Quantum bond vibrations in a C₁₆H₁₂ skeleton with one five-membered ring, one seven-membered ring and one eight-membered ring

In a Su–Schrieffer–Heeger model without Coulomb terms, 16 π electrons in all, each of spin ½, move on 16 carbon atoms, bonded along 1–2–3–4–5–6–7–1, 4–13–12–11–10–9–8–5, 10–16–15–14–11. The one-electron matrix h has −t on each of the 18 bonds, and each t is the coordinate of its own untruncated oscillator, with the potential (t − 1)²/κ and the quantum ω. In units of an unstrained bond's hopping, κ = 0.6 and ω = 0.1. Enclose the ground energy E, counted from the free oscillators' zero-point energy.

Bounds are rounded outwards (lower ones down, upper ones up), and both terms of a bond's energy are rounded so as to lower it. The tables' gaps come from the printed numbers.

At t = 1, det(x + h) = (x⁷ + 2x⁶ − 5x⁵ − 8x⁴ + 8x³ + 7x² − 3x − 1)(x⁹ − 2x⁸ − 9x⁷ + 16x⁶ + 28x⁵ − 41x⁴ − 33x³ + 35x² + 10x − 4). The occupied Hückel levels are −2.361, −2.128, −1.584, −1.551, −1.178, −1.060, −0.572, −0.248, which give −21.364. A Lewis structure that doubles 1–7, 2–3, 4–13, 5–6, 8–9, 10–16, 11–12, 14–15, at t = 1.6, gives E ≤ −8·2.6 = −20.8.

At any geometry the electrons' energy is at least −tr|X|, with X = h − μ, and tr|X| ≤ tr(A + XA⁻¹X)/2 for every matrix A > 0. That is quadratic in the t's, so H lies above a set of softened harmonic oscillators. For μ = 0 and a diagonal A, each atom adds −A/2. A bond gains −ct², with c the mean of 1/A on its two atoms, and its ground energy is −c/(1 − κc) + (ω/2)(√(1 − κc) − 1).
A = 2.1, as in McClelland's bound, gives E ≥ −16·1.05 − 18(0.6667 + 0.0078) = −28.941. Better, take A = 2 on the twelve atoms with two bonds and 2.4 on the four atoms with three bonds:
eight bonds of type 2–2: c = 1/2, 1 − κc = 7/10, energy −0.7143 − 0.0082
eight bonds of type 2–3: c = 11/24, 1 − κc = 29/40, energy −0.6322 − 0.0075
two bonds of type 3–3: c = 5/12, 1 − κc = 3/4, energy −0.5556 − 0.0067
So E ≥ −(12·2 + 4·2.4)/2 − 8·0.7225 − 8·0.6397 − 2·0.5623 = −28.8222.

From above, relaxing the bonds to t = 1 + κp, with p the bond order, moves the levels to −3.16, −2.86, −2.18, −2.12, −1.63, −1.44, −0.80, −0.41, at an elastic cost of 3.934. From the unrounded levels, that determinant gives E ≤ −25.275, and mixing in states with one phonon and one electron–hole pair gives E ≤ −25.333 (30 ms). The unrounded levels' HOMO–LUMO gap goes from 0.490 to 0.788. The tables give upper minus lower bound relative to the upper bound's gain over Hückel, here 3.969. The choice A = |X|, with μ at the Fermi level, makes the inequality exact at one geometry. At the relaxed one its diagonal is 1.76, 1.79, 1.73, 2.03, 2.03, 1.73, 1.79, 1.75, 1.74, 2.04, 2.04, 1.74, 1.75, 1.73, 1.80, 1.73. The first two rows are worked above, and each later bound is a separate certificate with a full matrix A.
A | E ≥ | gap
a number | −28.941 | 91%
by number of bonds | −28.8222 | 88%
|X| with every t ≈ 1.36 | −25.798 | 12%
|X| at the relaxed geometry | −25.556 | 5.6%
optimized (30 ms) | −25.544 | 5.3%

At the relaxed geometry the comparison potential touches the true one and is convex, so for classical nuclei that geometry is the global minimum (to 10⁻⁶ in energy). The optimized A leaves frequencies of 0.56 to 0.86 times ω. Against the determinant it loses 0.269, 3.6% of that in the potential's minimum and 96.4% in zero-point energy, while the phonon admixture gains 0.058. Uncertified:
bonds | Hückel p | relaxed t | mean t in the lower bound
1–2, 1–7 | 0.64 | 1.38 | 1.38
2–3, 6–7, 14–15, 15–16 | 0.65 | 1.39 | 1.39
3–4, 5–6 | 0.59 | 1.36 | 1.36
4–5 | 0.49 | 1.30 | 1.29
4–13, 5–8 | 0.49 | 1.26 | 1.27
8–9, 12–13 | 0.76 | 1.49 | 1.47
9–10, 11–12 | 0.48 | 1.26 | 1.27
10–11 | 0.49 | 1.31 | 1.29
10–16, 11–14 | 0.60 | 1.37 | 1.36

one change | range of relaxed t | E ≥, relaxed A | E ≥, optimized A | E ≤ | gap
ω = 0.03 | as above | −25.360 | −25.359 | −25.293 | 1.7%
ω = 0.3 | as above | −26.115 | −26.035 | −25.430 | 15%
ω = 0.5 | as above | −26.675 | −26.485 | −25.510 | 24%
ω = 1 | as above | −28.073 | −27.507 | −25.666 | 43%
κ = 0.1 | 1.05 to 1.08 | −22.067 | −22.067 | −22.026 | 6.2%
κ = 0.2 | 1.09 to 1.16 | −22.767 | −22.766 | −22.687 | 6.0%
κ = 0.3 | 1.14 to 1.24 | −23.466 | −23.462 | −23.348 | 5.7%
κ = 1.2 | 1.45 to 2.03 | unstable | −29.709 | −29.320 | 4.9%
κ = 1.5 | 1.52 to 2.31 | unstable | −31.821 | −31.326 | 5.0%